Stability against breakup of charges (+4, −1, −2, −1) of masses (2, 1.5, 1.5, 1)

Four point charges move in continuous three-dimensional space, with H = Σ pᵢ²/2mᵢ + Σᵢ<ⱼ qᵢqⱼ/rᵢⱼ and ħ = 1. Particles 1 to 4 have charges +4, −1, −2, −1 and masses 2, 1.5, 1.5, 1. E is the bottom of the spectrum, at zero total momentum. Labels such as 12 name groups of particles. Is there a bound state, and by how much?

All bounds are rounded outwards (lower ones down, upper ones up). Percentages come from the printed numbers and, except the first trial function's, are rounded down.

By the HVZ theorem the continuum starts at the lowest breakup into two fragments. A trial energy proves binding only against lower bounds on those. A fragment with no attraction counts as 0, and a pair with attraction −g/r and ν = 1/mᵢ + 1/mⱼ has −g²/(2ν). Triples are bounded below by a verified local energy (Barta) or by their pairs. Upper bounds come from Gaussians or from their own breakups. Rounded outwards:
12: g = 4, ν = 7/6, energy [−6.858, −6.857]
13: g = 8, ν = 7/6, energy [−27.429, −27.428]
14: g = 4, ν = 1.5, energy [−5.334, −5.333]
123: [−29.838, −29.779], at least 8.5% below its pair 13
124: [−10.619, −10.600], at least 54% below its pair 12
134: [−29.163, −29.098], at least 6.0% below its pair 13

The breakups are:
fragments | their charges | energy
123 + 4 | +1, −1 | [−29.838, −29.779]
134 + 2 | +1, −1 | [−29.163, −29.098]
13 + 24 | +2, −2 | [−27.429, −27.428]
124 + 3 | +2, −2 | [−10.619, −10.600]
12 + 34 | +3, −3 | [−6.858, −6.857]
14 + 23 | +3, −3 | [−5.334, −5.333]
234 + 1 | −4, +4 | 0
The lowest is 123 + 4. If the lowest breakup has oppositely charged fragments, their 1/r tail binds them. Here every breakup is of that type. So the system is bound whatever a trial function gives.

A first trial function is exp(−Σ aᵢⱼrᵢⱼ²), with a₁₂ = 0.92, a₁₃ = 13, a₁₄ = 0.22 and the rest zero. Its kinetic energy is (3/2)Σaν ≈ (3/2)(0.92 × 7/6 + 13 × 7/6 + 0.22 × 1.5) ≈ 24.9. Each ⟨1/r⟩ is √(8/(πΩ)), where Ω is the pair's resistance in a network of conductances aᵢⱼ: Ω₁₂ = 1.087, Ω₁₃ = 0.07692, Ω₁₄ = 4.545, Ω₂₃ = 1.164, Ω₂₄ = 5.632, Ω₃₄ = 4.622. The potential energy is −4 × 1.531 − 8 × 5.754 − 4 × 0.7485 + 2 × 1.479 + 0.6724 + 2 × 0.7423 ≈ −50.0. The total, about −25.1, is 16% short of −29.838.

Sums of such Gaussians, with every aᵢⱼ locally optimized as a random search adds terms, under a growing cap on their widths, give in ball arithmetic the upper bounds U. Margins are relative, and rounded down.
Gaussians | U | margin below −29.838 | below −29.779 (no proof) | seconds
1 | −25.4 | −14.9% | −14.8% | 0.02
3 | −29.4 | −1.47% | −1.28% | 0.08
8 | −30.1 | 0.878% | 1.07% | 0.2
20 | −30.326 | 1.63% | 1.83% | 0.8
60 | −30.392 | 1.85% | 2.05% | 2.2
200 | −30.398 | 1.87% | 2.07% | 11

U first passes −29.838 with eight Gaussians. The system is bound, by at least 0.560. A separate splitting of H into triples gives E ≥ −30.62, so the binding energy is at most 0.841.

In the last trial state (⟨1/r⟩ is rounded so as to raise the energy, and ⟨r⟩ is uncertified):
pairs | qᵢqⱼ | ⟨1/r⟩ | ⟨r⟩ | ⟨r⟩ of the pair alone
12 | −4 | 2.2041 | 0.719 | 0.438
13 | −8 | 6.7726 | 0.223 | 0.219
14 | −4 | 1.2632 | 1.28 | 0.563
23 | +2 | 1.9699 | 0.742 | –
24 | +1 | 0.92353 | 1.49 | –
34 | +2 | 1.1957 | 1.29 | –